Ranking seven arrangements of two electrons on six charges 3/2 at R = 1.5 bohr

Two electrons move in the continuum around fixed charges Z = 3/2, 3/2, 3/2, 3/2, 3/2 and 3/2. In atomic units Ĥ is the sum of h = −∇²/2 − ΣZ/r for each electron and the Coulomb energies among the electrons and among the centres. With R = 1.5, the shapes are:
(a) X(1), X(2), X(3), X(4), X(5) and X(6) lie on a line in that order, with spacing R (D∞h)
(b) X(1) and X(2) are the poles of a regular octahedron with every edge R, and X(3), X(4), X(5) and X(6) go round its equator (Oh)
(c) X(2), X(3), X(4), X(5) and X(6) go round a regular pentagon, at a distance R from X(1) at its centre (D5h)
(d) X(1), X(2), X(3), X(4), X(5) and X(6) go round a regular hexagon of side R (D6h, in the xy plane, with X(1) at (1.50, 0, 0))
(e) X(2) and X(3) are the poles of a trigonal bipyramid and X(4), X(5) and X(6) its equator, all at a distance R from X(1) at its centre (D3h)
(f) a right triangular prism with every edge R has X(1), X(2) and X(3) at its base, and X(4), X(5) and X(6) above them in that order (D3h)
(g) X(1), X(2) and X(3) form an equilateral triangle of side 2R, and X(4), X(5) and X(6) are the midpoints of the sides opposite them, in that order (D3h)
How are their lowest singlets and triplets ordered?

Bounds are rounded outwards (lower ones down, upper ones up). Widths come from the printed bounds.

Each shape's own Coulomb energy, and certified bounds on its lowest one-electron levels, are:

shape | centres' energy | lower bounds on the levels of h
(a) | 5·(9/4)/1.5 + 4·(9/4)/3 + 3·(9/4)/4.5 + 2·(9/4)/6 + (9/4)/7.5 = 13.05 | 1σg −4.677, 1σu −4.344, 2σg −3.976
(b) | 12·(9/4)/1.5 + 3·(9/4)/2.121 ≈ 21.182 | 1a₁g −6.929, 1t₁u −5.490, 1eg −4.382
(c) | 5·(9/4)/1.5 + 5·(9/4)/1.7633 + 5·(9/4)/2.8532 ≈ 17.823 | 1a₁′ −6.148, 1e₁′ −5.001, 2a₁′ −4.230
(d) | 6·(9/4)/1.5 + 6·(9/4)/2.598 + 3·(9/4)/3 ≈ 16.446 | 1a₁g −5.428, 1e₁u −4.891, 1e₂g −4.074
(e) | 5·(9/4)/1.5 + 6·(9/4)/2.1213 + 3·(9/4)/2.5981 + (9/4)/3 ≈ 17.212 | 1a₁′ −6.097, 1a₂″ −4.794, 1e′ −4.676
(f) | 9·(9/4)/1.5 + 6·(9/4)/2.1213 ≈ 19.864 | 1a₁′ −6.536, 1a₂″ −5.468, 1e′ −5.199
(g) | 9·(9/4)/1.5 + 3·(9/4)/2.598 + 3·(9/4)/3 ≈ 18.348 | 1a₁′ −6.237, 1e′ −5.173, 2e′ −4.123

The electrons' repulsion is positive, so filling those levels gives a lower bound, called bare. Bazley's bound restores part of the repulsion, by the Cauchy–Schwarz inequality 1/r₁₂ ≥ (Q r₁₂ Q)⁻¹ on a set Q of orbital pairs. Correlated Gaussians give the upper bound. If that lies below Bazley's bound ρ on the next level of the same symmetry (or a later one, if several are treated together), their residual, weighted by the inverse kinetic energy, gives a third lower bound (Temple and Lehmann). The lowest singlet has no node and so is totally symmetric, while for other spins the lower bounds are taken over every symmetry and Gaussians are tried in the likeliest. The leading configurations' weights are uncertified. Energies below include the centres' own, unrounded. Each enclosure's width is divided by the difference between the table's highest and lowest upper bounds, and braces group overlapping enclosures.

singlet | lowest found | bare | Bazley | best enclosure | width
(a) | ¹Σg⁺ (1σg)² 79% | 3.696 | 4.302 | [4.327033, 4.327351] | 0.0082%
(b) | ¹A₁g (1a₁g)² 98% | 7.323 | 8.185 | [8.222503, 8.222637] | 0.0034%
(c) | ¹A₁′ (1a₁′)² 96% | 5.526 | 6.389 | [6.430074, 6.430399] | 0.0083%
(d) | ¹A₁g (1a₁g)² 94% | 5.590 | 6.196 | [6.216269, 6.216523] | 0.0065%
(e) | ¹A₁′ (1a₁′)² 96% | 5.018 | 5.902 | [5.957664, 5.957808] | 0.0037%
(f) | ¹A₁′ (1a₁′)² 97% | 6.791 | 7.596 | [7.6273285, 7.6274176] | 0.0023%
(g) | ¹A₁′ (1a₁′)² 97% | 5.874 | 6.702 | [6.7335138, 6.7335947] | 0.0021%

So (a) < (e) < (d) < (c) < (g) < (f) < (b), with (a) the lowest of these by at least 1.630313. Of 21 comparisons with the upper bounds, the bare bounds settle 14, Bazley's 21 and the best 21. Without the centres' energy the order is (b) < (f) < (g) < (c) < (e) < (d) < (a).

triplet | lowest found | bare | Bazley | best enclosure | width
(a) | ³Σu⁺ 1σg 1σu 96% | 4.029 | 4.402 | [4.418355, 4.418536] | 0.0036%
(b) | ³T₁u 1a₁g 1t₁u over 99% | 8.762 | 9.388 | [9.405714, 9.405857] | 0.0029%
(c) | ³E₁′ 1a₁′ 1e₁′ 99% | 6.673 | 7.235 | [7.246780, 7.246899] | 0.0024%
(d) | ³E₁u 1a₁g 1e₁u 99% | 6.127 | 6.575 | [6.5851560, 6.5852251] | 0.0014%
(e) | ³A₂″ 1a₁′ 1a₂″ 99% | 6.321 | 6.895 | [6.910533, 6.910639] | 0.0021%
(f) | ³A₂″ 1a₁′ 1a₂″ over 99% | 7.859 | 8.440 | [8.4542887, 8.4543830] | 0.0019%
(g) | ³E′ 1a₁′ 1e′ 99% | 6.938 | 7.513 | [7.521639, 7.522375] | 0.015%

So (a) < (d) < (e) < (c) < (g) < (f) < (b), with (a) the lowest of these by at least 2.1666200. Of 21 comparisons with the upper bounds, the bare bounds settle 18, Bazley's 21 and the best 21. Without the centres' energy the order is (b) < (f) < (g) < (c) < (e) < (d) < (a).